The lowest energy per electron in the pair-hopping model on the edge-centred cubic lattice

Spin-½ electrons move on an infinite three-dimensional lattice with sites A, B, C and D in each cell. Each cell's bonds, with the far end's cell offset in brackets, are A–B, A–C, A–D, B–A(1,0,0), C–A(0,1,0), D–A(0,0,1). Coordination numbers are 6 for A, and 2 for B, C and D.

  H = Σ_bonds [−t T_ij − W P_ij] + Σ_sites U d_i,

with T_ij = Σ_σ (c†_iσ c_jσ + h.c.), n_i = n_i↑ + n_i↓, d_i = n_i↑ n_i↓ and P_ij = c†_i↑ c†_i↓ c_j↓ c_j↑ + h.c. Here t = 1, W = 1 and U = −2. What is the least x = x_c for which H + xN ≥ 0 at every electron number N? Then −x_c is the infimum of the energy per electron.

Bounds are rounded outwards (lower ones down, upper ones up), and Lanczos's values of Δ up. Percentages come from the printed bounds.

A lower bound on x_c. A pair of energy Δ shows that x_c ≥ −Δ/2. At wave vector k the one-electron levels solve ε⁴ − (6 + 2 cos k₁ + 2 cos k₂ + 2 cos k₃)ε² = 0. Apply 2 c†_A↑ c†_A↓ + c†_B↑ c†_B↓ + c†_C↑ c†_C↓ + c†_D↑ c†_D↓, summed over the cells R with phase exp(ik·R) at k = (0, 0, 0), to the empty lattice. Lanczos's recursion from this state has the diagonal elements −38/7, 47/224, −7953/59168, ≈0.040844, ≈−0.010441 and squared couplings 768/49, 12943/1024, ≈6.2360, ≈21.005. Numbers marked ≈ are rounded from exact fractions, which the later steps use. Two vectors give Δ ≤ −7.4695, and further ones −7.8632, −7.9111 and −7.9388.
A larger basis has every configuration, up to translation, that H reaches in a few steps from a pair within one site. With 112 of them, the lowest Δ is about −7.917 at k = (0, 0, 0), −7.643 at (0, 0, π/2), −7.345 at (0, 0, π), −6.631 at (0, π, π), −6.412 at (2π/3, 2π/3, 2π/3), −6.162 at (π, π, π/2) and −5.448 at (π, π, π). At k = (0, 0, 0) the proved bounds are:
steps | configurations | x_c is at least
1 | 16 | 3.7448
2 | 52 | 3.9316
3 | 112 | 3.9582
4 | 268 | 3.9694
6 | 780 | 3.9731
One electron at k = (0, 0, 0) has energy at most −3.4641, so x_c ≥ 3.4641, which is no better.

An upper bound. Spread the terms of one cell of H + xN over equivalent places in a cluster operator h. The whole is then a positive sum of symmetric copies of h, so if the empty state is lowest in each, it is an exact ground state. The table has the least x for which this was proved, with each type of term's total shared equally and with the shares optimized. The equivalent sites are B ~ C ~ D. Sites are named by position, so B100 is site B of cell (1,0,0).
row | sites | bonds | equal weights | optimized | excess over 3.9731 | seconds
(a) | A000 B000 | 1 | 5.025 | 5.025 | 26% | <0.1
(b) | A000 B000 C000 | 2 | 4.847 | 4.847 | 22% | <0.1
(c) | A000 B000 A100 | 2 | 4.610 | 4.610 | 16% | <0.1
(d) | A000 B000 C000 D000 | 3 | 4.714 | 4.714 | 19% | <0.1
(e) | A000 B000 C000 A010 | 3 | 4.972 | 4.525 | 14% | <0.1
(f) | B010 C100 A110 B110 C110 | 4 | 4.610 | 4.610 | 16% | <0.1
(g) | A000 B000 C000 A010 A100 | 4 | 4.769 | 4.427 | 11% | 0.1
(h) | B011 C101 D110 A111 B111 C111 | 5 | 4.525 | 4.525 | 14% | 0.1
(i) | A000 B000 C000 D000 A001 A010 | 5 | 5.208 | 4.370 | 10% | 0.4
(j) | B011 C101 D110 A111 B111 C111 D111 | 6 | 4.455 | 4.455 | 12% | 0.6
(k) | A000 B000 C000 A010 B010 A100 C100 A110 | 8 | 4.375 | 4.375 | 10% | 3
(l) | A011 B011 C101 D110 A111 B111 C111 D111 | 7 | 5.448 | 4.305 | 8.4% | 3

Row (a), with sites numbered from 1 as listed, has bonds 12. At x = 5.03, take
  h = −6 T_12 − 6 P_12 − 2 d_1 − 6 d_2 + 5.03 n_1 + 15.09 n_2.
With 1, 2, … electrons the lowest levels are all positive: about 2.23, 0.02, 19.46, 32.24. So x_c ≤ 5.03. The table's 5.025 has a separate certificate, not shown, with less rounded coefficients.

Row (b) has bonds 12 13. At x = 4.85, take
  h = −6(T_12 + T_13)/2 − 6(P_12 + P_13)/2 − 2 d_1 − 6(d_2 + d_3)/2 + 4.85 n_1 + 14.55(n_2 + n_3)/2.
The levels are all positive: about 1.65, 0.008, 7.22, 11.73, 22.94, 30.80. So x_c ≤ 4.85. The table's 4.847 has a separate certificate.

Row (g) has bonds 12 13 25 34. At x = 4.43, take
  h = −3.656(T_12 + T_13)/2 − 2.344(T_25 + T_34)/2 − 3.917(P_12 + P_13)/2 − 2.083(P_25 + P_34)/2 − 2.639 d_1 + 0.639(d_4 + d_5)/2 − 6(d_2 + d_3)/2 + 3.47 n_1 + 0.96(n_4 + n_5)/2 + 13.29(n_2 + n_3)/2.
The levels are all positive: about 0.17, 0.004, 0.31, 0.59, 1.82, 2.54, 9.43, 13.77, 22.04, 27.44. So x_c ≤ 4.43. The table's 4.427 has a separate certificate.

Row (i) has bonds 12 13 14 36 45. At x = 4.37, take
  h = −0.631 T_12 − 3.312(T_13 + T_14)/2 − 2.057(T_36 + T_45)/2 + 0.132 P_12 − 3.608(P_13 + P_14)/2 − 2.524(P_36 + P_45)/2 − 2.96 d_1 + 0.96(d_5 + d_6)/2 − 1.387 d_2 − 4.613(d_3 + d_4)/2 + 3.576 n_1 + 0.794(n_5 + n_6)/2 + 0.958 n_2 + 12.152(n_3 + n_4)/2.
The levels are all positive: about 0.14, 0.0003, 0.26, 0.44, 0.71, 1.03, 2.51, 3.28, 9.73, 14.03, 21.74, 26.96. So x_c ≤ 4.37.

Row (l) is best, and equal weights reach only 4.375. Result: 3.9731 ≤ x_c ≤ 4.305. So no larger complex can lie more than 0.3319 per electron below the best of the trial states. The upper bound comes from row (l), by a separate certificate that is not shown.